Two electrons in an elliptic quantum dot

Two electrons in a trap with frequencies 1 and 1.5 have the relative Hamiltonian H = p² + ¼[x² + 2.25y²] + λ/r on ℝ², in oscillator units, with λ = 20. E₁ ≤ E₂ ≤ … are its triplet levels that are even in x and odd in y.

Bounds, including ρ, are rounded outwards (lower ones down, upper ones up). Gaps come from the printed numbers.

At λ = 0, the levels (i + ½) + 1.5(j + ½), with i even and j odd, begin with 2.75 at (0, 1), 4.75 at (2, 1), 5.75 at (0, 3), 6.75 at (4, 1), 7.75 at (2, 3), 8.75 at (0, 5), 8.75 at (6, 1), 9.75 at (4, 3), 10.75 at (2, 5), 10.75 at (8, 1), 11.75 at (0, 7), 11.75 at (6, 3) and 12.75 at (4, 5). The tangent 20/r ≥ 30/3.43 − 10r²/3.43³ takes 0.99124 off each squared trap frequency, leaving modes 0.0936 and 1.1219. So E₁ ≥ 10.476 from 8.7464 + 0.5 × 0.0936 + 1.5 × 1.1219 and E₂ ≥ 10.663 from 8.7464 + 2.5 × 0.0936 + 1.5 × 1.1219.

Trial functions are rᵏ sin lθ exp(−0.3r²), with θ the angle from the x axis and |l| ≤ k ≤ D. H sends rᵏ to (l² − k²)rᵏ⁻² + λrᵏ⁻¹ + (1.2k + 1.2)rᵏ + (0.2025 − 0.3125 cos²θ)rᵏ⁺², and between l = 1, 3 and 5, cos²θ has diagonal 1/4, 1/2, 1/2 and couplings 1/4 and 1/4.

Levels rise with λ, and if Eₙ₊₁ ≥ ρ, a state with mean η < ρ and variance σ² proves Eₙ ≥ η − σ²/(ρ − η). So start from E₁₃ ≥ 12.75, and raise λ while the Ritz value of E₁₂ (D = 28) stays under that.
λ | Ritz values just below η | η − σ²/(ρ − η) | from here on
2 | 10.44, 11.38, 11.48, 12.36 | 12.6825 − (2.5×10⁻¹³)/(12.75 − 12.6825) | E₁₂ ≥ 12.682
2.5 | 10.01, 10.61, 11.53, 11.66 | 12.5077 − (7.3×10⁻¹²)/(12.682 − 12.5077) | E₁₁ ≥ 12.507
4.5 | 10.28, 10.90, 11.31, 12.14 | 12.3592 − (8.1×10⁻¹³)/(12.507 − 12.3592) | E₁₀ ≥ 12.359
5 | 9.67, 10.44, 11.10, 11.49 | 12.2917 − (3.2×10⁻¹²)/(12.359 − 12.2917) | E₉ ≥ 12.291
7 | 9.50, 10.41, 11.09, 11.83 | 12.2403 − (1.0×10⁻¹⁴)/(12.291 − 12.2403) | E₈ ≥ 12.24
8 | 9.48, 9.89, 10.77, 11.41 | 12.1576 − (5.3×10⁻¹⁴)/(12.24 − 12.1576) | E₇ ≥ 12.157
10 | 8.93, 10.17, 10.64, 11.48 | 12.0560 − (2.3×10⁻¹³)/(12.157 − 12.0560) | E₆ ≥ 12.055
11.5 | 8.50, 9.51, 10.66, 11.18 | 11.9931 − (2.3×10⁻¹⁴)/(12.055 − 11.9931) | E₅ ≥ 11.993
13.5 | 9.20, 10.25, 11.31 | 11.8556 − (3.7×10⁻¹⁵)/(11.993 − 11.8556) | E₄ ≥ 11.855
15 | 9.71, 10.80 | 11.7828 − (6.9×10⁻¹⁵)/(11.855 − 11.7828) | E₃ ≥ 11.782
17.5 | 10.51 | 11.6657 − (9.3×10⁻¹⁶)/(11.782 − 11.6657) | E₂ ≥ 11.665

At λ = 20, take ρ = 11.665. The same inequality, Temple's, now bounds E₁ from the unrounded η and σ². E₁'s gap is relative to its Coulomb shift 8.51.
D | functions | E₁ | σ² for E₁ | gap | time
4 | 6 | ≤ 11.668 | 1.2 | – | 10 ms
6 | 12 | [10.58, 11.33] | 0.25 | 8.8% | 8 ms
8 | 20 | [11.183, 11.269] | 0.034 | 1.0% | 10 ms
12 | 42 | [11.26249, 11.26287] | 0.00015 | 0.0045% | 20 ms
16 | 72 | [11.26285106, 11.26285167] | 2.4×10⁻⁷ | 7.2×10⁻⁶% | 40 ms
24 | 156 | [11.262851650, 11.262851651] | 1.4×10⁻¹³ | 1.2×10⁻⁸% | 0.098 s
Neither 4.75 nor 10.663 could have served as Temple's ρ for E₁. E₁'s trial state has weights 0.3262, 0.5408, 0.1205, 0.0117, 0.0007 in l = 1, 3, 5, 7, 9, and under 0.0001 in each other l.